A quantum dot of 15 unit cubes in three layers

Layer 1:
· · · ·
· A · ·
B C D ·
· · · ·

Layer 2:
· E · ·
F G · ·
H I J K
L · M N

Layer 3:
· · · ·
· · · ·
· · · O
· · · ·

Layers are stacked along z, with x to the right and y up the page. Bound the lowest eigenvalue λ of the continuum −∇² in the union of A to O, with ψ = 0 on its surface. Is the seven-point finite-difference eigenvalue a bound here?

Bounds are rounded outwards (lower ones down, upper ones up). Gaps come from the printed bounds.

Enlarging the dot lowers λ, so the enclosing 4×4×3 box gives λ ≥ π²(1/16 + 1/16 + 1/9) ≥ 2.330. The ball of the same volume 15, with a radius just under 1.5300, lies lower too (Faber–Krahn), so λ ≥ π²/1.5300² ≥ 4.216. Along a wall-to-wall chord of length ℓ, the kinetic energy is at least π²/ℓ² per unit probability. Summed over the axis-parallel chords through a point, 1/ℓ² is 1/16 + 1/9 + 1/4 = 61/144 in H and I; 1/16 + 1/4 + 1/4 = 9/16 in J and K; 1/9 + 1/4 + 1/4 = 11/18 in C and G; 1/9 + 1/4 + 1 = 49/36 in B, D and F; 1/4 + 1/4 + 1 = 3/2 in A, M and N; 1/9 + 1 + 1 = 19/9 in E and L; and no less in O. So λ ≥ 61π²/144 ≥ 4.180.

A plane section, which costs at least its own lowest level (certified separately), can replace two of the chords. Each cube then pays for its section and for the chord normal to it.

normal | sections and their lower bounds | a cheapest cube | λ ≥
x | ACEGI 4.69; BFHL 8.10; DJM, KNO 9.58 | I: 4.69 + π²/16 | 5.30
y | BCDHIJKO 3.49; AFG 9.58; MN 12.33; E, L 19.73 | H: 3.49 + π²/9 | 4.58
z | EFGHIJKLMN 4.20; ABCD 8.10; O 19.73 | G: 4.20 + π²/4 | 6.66

The inscribed 3×1×2 box BCDHIJ gives λ ≤ 49π²/36 ≤ 13.44. A better trial state mixes the normalized ground states of four boxes, each extended by zero: u₁ on BCDHIJ (3×1×2, level 13.44), u₂ on ACGI (1×2×2, level 14.81), u₃ on FGHI (2×2×1, level 14.81) and u₄ on JKMN (2×2×1, level 14.81). Where they overlap, (∫uᵢuⱼ, ∫∇uᵢ·∇uⱼ) is (0.429, 2.60) for u₁u₂; (0.291, 1.77) for u₁u₃; (0.0671, 0.0973) for u₁u₄; (0.360, 2.67) for u₂u₃. These are rounded to the safe side, and ψ = 10u₁ + 7u₂ + 6u₃ + 2u₄ has ∫ψ² ≥ 316.904 and ∫|∇ψ|² ≤ 3466.662, so λ ≤ 10.94.

Hersch's method gives each shared face its own number p, and adds p∫ψ² over that face to the energy on one side and −p∫ψ² on the other, which changes nothing in total. Each cube then separates into intervals with these Robin coefficients at their ends (∞ at walls), and λ is at least the lowest cube's level. The table gives each interval's two coefficients and its ground state, with rounded constants and coordinates measured within the cube, and adds up the exact levels, each rounded down.

cube | x ends: ground state | y | z | level ≥
A | (∞, ∞): sin(πx) | (−1.4, ∞): sinh(1.14(1−y)) | (∞, −1): z | 9.86 − 1.31 = 8.55
B | (∞, −1.2): sinh(0.790x) | (∞, ∞): sin(πy) | (∞, −1.2): sinh(0.790z) | −0.63 + 9.86 − 0.63 = 8.60
C | (1.2, 1.5): cos(1.48x − 0.68) | (∞, 1.4): sin(2.15y) | (∞, −0.4): sin(1.26z) | 2.17 + 4.61 + 1.59 = 8.37
D | (−1.5, ∞): sinh(1.29(1−x)) | (∞, ∞): sin(πy) | (∞, −0.9): sin(0.542z) | −1.66 + 9.86 + 0.29 = 8.49
E | (∞, ∞): sin(πx) | (−3.3, ∞): sinh(3.29(1−y)) | (∞, ∞): sin(πz) | 9.86 − 10.83 + 9.86 = 8.89
F | (∞, −1.6): sinh(1.43x) | (−0.8, ∞): sin(0.759(1−y)) | (∞, ∞): sin(πz) | −2.04 + 0.57 + 9.86 = 8.39
G | (1.6, ∞): sin(2.20(1−x)) | (−0.9, 3.3): sinh(0.565(1−y) + 0.17) | (1, ∞): sin(2.03(1−z)) | 4.83 − 0.32 + 4.11 = 8.62
H | (∞, −0.4): sin(1.26x) | (3.3, 0.8): sin(1.59y + 0.45) | (1.2, ∞): sin(2.09(1−z)) | 1.59 + 2.52 + 4.37 = 8.48
I | (0.4, 1.1): cos(1.12x − 0.34) | (∞, 0.9): sin(1.99y) | (0.4, ∞): sin(1.79(1−z)) | 1.25 + 3.97 + 3.20 = 8.42
J | (−1.1, 1.4): sinh(1.07(1−x) + 1.0) | (2.5, ∞): sin(2.38(1−y)) | (0.9, ∞): sin(1.99(1−z)) | −1.14 + 5.66 + 3.97 = 8.49
K | (−1.4, ∞): sinh(1.14(1−x)) | (0.6, ∞): sin(1.88(1−y)) | (∞, 3.3): sin(2.49z) | −1.31 + 3.53 + 6.22 = 8.44
L | (∞, ∞): sin(πx) | (∞, −3.3): sinh(3.29y) | (∞, ∞): sin(πz) | 9.86 − 10.83 + 9.86 = 8.89
M | (∞, 1.7): sin(2.22x) | (∞, −2.5): sinh(2.46y) | (∞, ∞): sin(πz) | 4.94 − 6.08 + 9.86 = 8.72
N | (−1.7, ∞): sinh(1.55(1−x)) | (∞, −0.6): sin(1.05y) | (∞, ∞): sin(πz) | −2.42 + 1.10 + 9.86 = 8.54
O | (∞, ∞): sin(πx) | (∞, ∞): sin(πy) | (−3.3, ∞): sinh(3.29(1−z)) | 9.86 + 9.86 − 10.83 = 8.89

Hence λ ≥ 8.37, set by C, which beats the planes' 6.66. Subdividing tightens this. Each row below uses the optimal p on its grid for the lower bound, and Rayleigh–Ritz with piecewise triquadratic functions for the upper one. Graded parts grow as 1:3:5 from both ends.

parts per side | numbers p | functions | lower | upper | gap/upper | time
1 | 19 | 39 | 8.49 | 9.83 | 14% | 10 ms
2 equal | 256 | 591 | 8.78 | 9.61 | 8.6% | 60 ms
4 equal | 2464 | 6111 | 9.10 | 9.51 | 4.3% | 0.5 s
4 graded | 2464 | 6111 | 9.21 | 9.49 | 3.0% | 0.7 s
6 graded | 8784 | 22319 | 9.32 | 9.47 | 1.6% | 5.1 s

On a box, the seven-point Laplacian always underestimates λ. On this region it gives, in floating point:

spacing | inner points | eigenvalue | verdict
1/2 | 39 | 9.74 | too high
1/3 | 206 | 9.83 | too high
1/4 | 591 | 9.77 | too high
1/6 | 2375 | 9.68 | too high
1/8 | 6111 | 9.62 | too high

So it is not a lower bound here.